The low levels of Li₂He₄H₂¹⁵⁺ as a piece of the diamond lattice

Nuclei 1–8, of charges 3, 2, 1, 2, 3, 2, 2, 1, are fixed at (0,2,2), (1,1,3), (2,0,2), (3,1,1), (3,5,1), (4,2,2), (4,4,0) and (5,3,1), in units of 0.5/√3. An electron in ℝ³, at distances r₁, …, r₈ from them, has H = −½Δ − 3/r₁ − 2/r₂ − 1/r₃ − 2/r₄ − 3/r₅ − 2/r₆ − 2/r₇ − 1/r₈ in atomic units. Which levels lie below −12.5, and in what order?

Bounds are rounded outwards (lower ones down, upper ones up). Gaps come from the printed bounds.

The point group C₂ makes the sites within {1,5}, {2,7}, {3,8} and {4,6} equivalent. Its 2 symmetry sectors are named here by a function that belongs to each, about the centroid, (s) being the invariant one. The second level of (s) is called 2(s). One s orbital on each of the 8 sites spans 4×(s) and 4×(z), and the 24 p orbitals span 12×(s) and 12×(z).

The table gives the distances Rᵢⱼ and, from their unrounded values, the potential of the other charges Zⱼ and ⟨H⟩ (rounded up) in each nucleus's own 1s orbital.
site | to 1 | to 2 | to 3 | to 4 | to 5 | to 6 | to 7 | to 8 | Σ Zⱼ/Rᵢⱼ | 1s energy
1 | 0 | 0.5 | 0.816 | 0.957 | 1.26 | 1.15 | 1.41 | 1.5 | 13.5 | −17.4
2 | 0.5 | 0 | 0.5 | 0.816 | 1.41 | 0.957 | 1.5 | 1.41 | 16.7 | −16.1
3 | 0.816 | 0.5 | 0 | 0.5 | 1.5 | 0.816 | 1.41 | 1.26 | 18.3 | −11.6
4 | 0.957 | 0.816 | 0.5 | 0 | 1.15 | 0.5 | 0.957 | 0.816 | 17.5 | −17.0

By Birman–Schwinger, the levels below −(5)²/2 are as many as the eigenvalues above 5 of Σ ZᵢPᵢₙ/n, where Zᵢ is site i's charge and Pᵢₙ projects on its shell n of Sturmians (hydrogen orbitals with exponent 5) in the inner product of −½Δ + 12.5. Past shell N, replacing 1/n by 0 can only lower that count, and by 1/(N+1) only raise it. The larger count is finite once 16/(N+1) < 5, from N = 3 on. Interval arithmetic gives these numbers of levels in each sector, and of states in all:
N | (s) | (z) | states | time
2 | ≥1 | ≥0 | ≥1 | 10 ms
3 | 1–6 | 1–5 | 2–11 | 40 ms
4 | 2–4 | 1–3 | 3–7 | 70 ms
6 | 3 | 3 | 6 | 0.3 s
So exactly 6 states, not counting spin, lie below −12.5.

Moving the exponent from 5 until a count changes encloses each level E.
level | N=4 (0.4 s) | N=6 (1.1 s) | N=8 (5.3 s) | functions | last gap/(−E)
1(s) | [−21.2, −19.0] | [−20.71, −20.37] | [−20.65, −20.53] | 816 | 0.6%
2(s) | [−18.2, −14.0] | [−17.17, −16.34] | [−17.01, −16.73] | 816 | 2%
3(s) | [−14.5, −9.7] | [−13.44, −12.78] | [−13.33, −13.14] | 816 | 1%
1(z) | [−19.8, −15.2] | [−18.79, −17.99] | [−18.64, −18.36] | 816 | 2%
2(z) | [−15.3, −12.3] | [−14.01, −13.68] | [−13.948, −13.857] | 816 | 0.7%
3(z) | [−14.5, −9.3] | [−14.0, −12.7] | [−13.70, −13.32] | 816 | 3%
Of 9 pairs of levels in different sectors, these columns order 3, 8 and 8. N = 8 proves 1(s) < 1(z) < 2(s) < 2(z) < (3(z), 3(s), overlapping).

The counts are also what Lehmann's method needs. If (H−λ)(H+12.5) is negative on the span of m independent trial functions of a sector, the top m of its counted levels lie above λ. With Ritz's upper bounds, even-tempered s, p, d and f Gaussians of that symmetry give
1(s) in [−20.608016, −20.607953], 2(s) in [−16.91057, −16.91040] and 3(s) in [−13.2780, −13.2767] (608 functions, 75 s);
1(z) in [−18.545548, −18.545471], 2(z) in [−13.9234, −13.9220] and 3(z) in [−13.57136, −13.57092] (608 functions, 61 s).
Taking the better of each pair of bounds, 1(s) < 1(z) < 2(s) < 2(z) < 3(z) < 3(s).

The first excitation, to 1(z), costs between 2.06 and 2.07.

With all lengths times 2, N = 8 gives 1(s) in [−12.18, −11.49], 1(z) in [−12.1, −10.9], 2(s) in [−11.38, −10.64], 2(z) in [−10.12, −9.31], 3(z) in [−9.39, −8.76] and 3(s) in [−9.72, −8.64]. These enclosures don't show that any pair changes order.